Second-order bounds on the quadrupole moment Θ_xx of arsabenzene

Arsabenzene, C₅H₅As, is the planar ring As–CH–CH–CH–CH–CH, numbered 1 to 6 in that order. The ring atoms lie on a circle in the yz plane, with z pointing from its centre to As1 and numbers increasing from +z towards +y, and outside bonds are radial. Its bonds, and their symmetric copies, are As1–C2 = 1.86, C2–C3 = 1.40, C3–C4 = 1.40 and C–H = 1.09 Å. Ĥ is the Coulomb Hamiltonian of 6 π electrons (62 more are frozen) in 6 orbitals: π₁² π₂² π₃² of Hartree–Fock (RHF) in cc-pVDZ, and the 3 virtual π combinations closest to the STO-3G space. Its rounded integrals define a finite-basis problem, not the continuum one. Energies are in Eh, with totals counted from E(RHF) = −2426.394 Eh. The Fock levels are π₁ −0.483 (25% on C4), π₂ −0.356 (27% each on C2 and C6), π₃ −0.303 (43% on As1), π₄ 0.138 (44% on As1), π₅ 0.225 (27% each on C3 and C5) and π₆ 0.410 (28% on C4). Percentages are uncertified weights of orbitals on atoms and, below, of vectors in excitations i → a of the RHF determinant (only the largest are listed).

ψ is the lowest of 95 ¹A₁ states (in C₂v), and A is the quadrupole moment Θ_xx, ½Σq(3x² − r²) over all charges q, about the centre of nuclear charge (in ea₀²). Operators are projected on these states. Enclose ⟨A⟩ in ψ with a width quadratic in the error of the trial states φ: configuration interaction truncated by excitation rank. A sharp floor under the second level may be used. Bounds are rounded outwards. Widths are taken from the printed bounds; other table entries, intermediate steps and diagnostics use unrounded values.

As exceptions, shares of the width and ratios quoted in the text come from the printed numbers. The bound s on the sine of φ's angle to ψ is rounded up.

The one-electron matrix of A has the rounded eigenvalues −0.64, 2.62, 2.8, 4.9, 5.3, 6.52, and the nuclei and frozen electrons add −22.82. Filling the unrounded ones from either end with 3 pairs gives A₋ = −13.3 ≤ A ≤ A₊ = 10.7. The second ¹A₁ level (53% π₃ → π₄), rounded down, is β = 0.228. A verified Cholesky factorization of Ĥ − β plus a rank-one term proves that only ψ lies below it (this step needs the whole matrix, and is not timed below). Let E and a be the means in φ, r = (Ĥ − E)φ, σ = ‖r‖ and f = (A − a)φ. By Temple and Eckart, the sine of φ's angle to ψ is at most s = σ/√(σ² + (β − E)²).

For x ⊥ φ, subtracting [Ĥ, |x⟩⟨φ| − |φ⟩⟨x|] from A leaves ⟨A⟩ unchanged since ψ is an eigenstate (the hypervirial theorem). In φ, the mean becomes a′ = a − 2⟨r, x⟩ and the spread ρ = ‖f − Kx‖, where K is Ĥ − E projected off φ. Splitting ψ along and across φ then puts ⟨A⟩ between a′ ∓ 2sρ + s²(A∓ − a′ ∓ 2σ‖x‖), and solving Kx ≈ f removes the term linear in s.

CISDTQ has E = −0.0658 and σ = 0.009362, so s = 0.009362/√(0.009362² + 0.2938²) ≈ 0.0319. It has a = −5.4449, ‖f‖ = 2.785 and ⟨r, f⟩ = −1.89×10⁻⁵. On f, K has mean 0.37713 and root mean square 0.40093, so the best multiple is x = (0.37713/0.40093²) f = 2.35 f, with ρ = 2.785×√(1 − (0.37713/0.40093)²) ≈ 0.945. With x minimizing ρ among m vectors f, Kf, …:
m | ms | ρ | ‖x‖ | a′ | 2sρ | lower | upper
0 | – | 2.78 | 0 | −5.4449 | 0.177 | −5.64 | −5.25
1 | 1 | 0.945 | 6.53 | −5.4448 | 0.0602 | −5.52 | −5.36
2 | 3 | 0.418 | 7.65 | −5.4422 | 0.0266 | −5.477 | −5.399
4 | 4 | 0.108 | 8.04 | −5.4441 | 0.00689 | −5.460 | −5.420
8 | 6 | 0.00421 | 8.10 | −5.4441 | 0.000268 | −5.453 | −5.427
16 | 9 | 7.90×10⁻⁶ | 8.10 | −5.4441 | 5.03×10⁻⁷ | −5.453 | −5.427

At m = 8 the bounds are −5.4441 − 0.000268 − 0.00101×(7.86 + 0.15) and −5.4441 + 0.000268 + 0.00101×(16.14 + 0.15). The two terms in ρ are then 2.1% of the width, against 91% at m = 0. The last x is 74% π₃ → π₄ and 12% π₂ → π₅, and its largest contribution to a′ − a is 0.00074 (π₁² π₂² π₃² → π₄² π₅² π₆²).

Diagonalization gives −5.444, from which these errors are counted. Each row uses the first m within 15% of its best width, and the last column divides its width by 0.302, the distance from RHF's −5.746 to the uncertified true −5.444 (A₋ or A₊ marks a bound no better than that):
φ | dimension | σ | s | error of a | of the last a′ | width at m = 0 | m used | lower | upper | relative width
RHF | 1 | 0.212 | 0.682 | −0.30 | −0.26 | 20 | 2 | −13 | 6 | 63
CISD | 31 | 0.0721 | 0.242 | −0.061 | −0.018 | 4.3 | 4 | −6.1 | −4.3 | 6.0
CISDT | 64 | 0.0663 | 0.223 | −0.047 | −0.015 | 3.8 | 4 | −6.0 | −4.5 | 5.0
CISDTQ | 89 | 0.00936 | 0.0319 | −0.00098 | −0.00015 | 0.39 | 8 | −5.453 | −5.427 | 0.086
CISDTQ5 | 94 | 0.00926 | 0.0316 | −0.00088 | −0.00015 | 0.38 | 8 | −5.453 | −5.427 | 0.086

From CISD to CISDTQ5, s falls 7.7-fold, the plain width 11-fold and the corrected one 69-fold. The RHF value, −5.7464, is first excluded by CISDTQ, and that proves that correlation in this space raises ⟨A⟩ by 0.293 to 0.320 ea₀². ⟨A⟩ is negative, as CISD is the first to prove. Of the uncertified shift, 0.302, changes of occupation (chiefly π₁ −0.039, π₂ −0.079, π₃ −0.096, π₄ +0.099 and π₅ +0.079) supply 0.270. The other 0.032 is off-diagonal, A_pq times the density matrix, with its largest terms from π₄–π₆ (2×1.52×0.00641 ≈ 0.019), π₂–π₅ (2×1.17×0.00700 ≈ 0.016) and π₁–π₃ (2×2.11×(−0.00245) ≈ −0.010).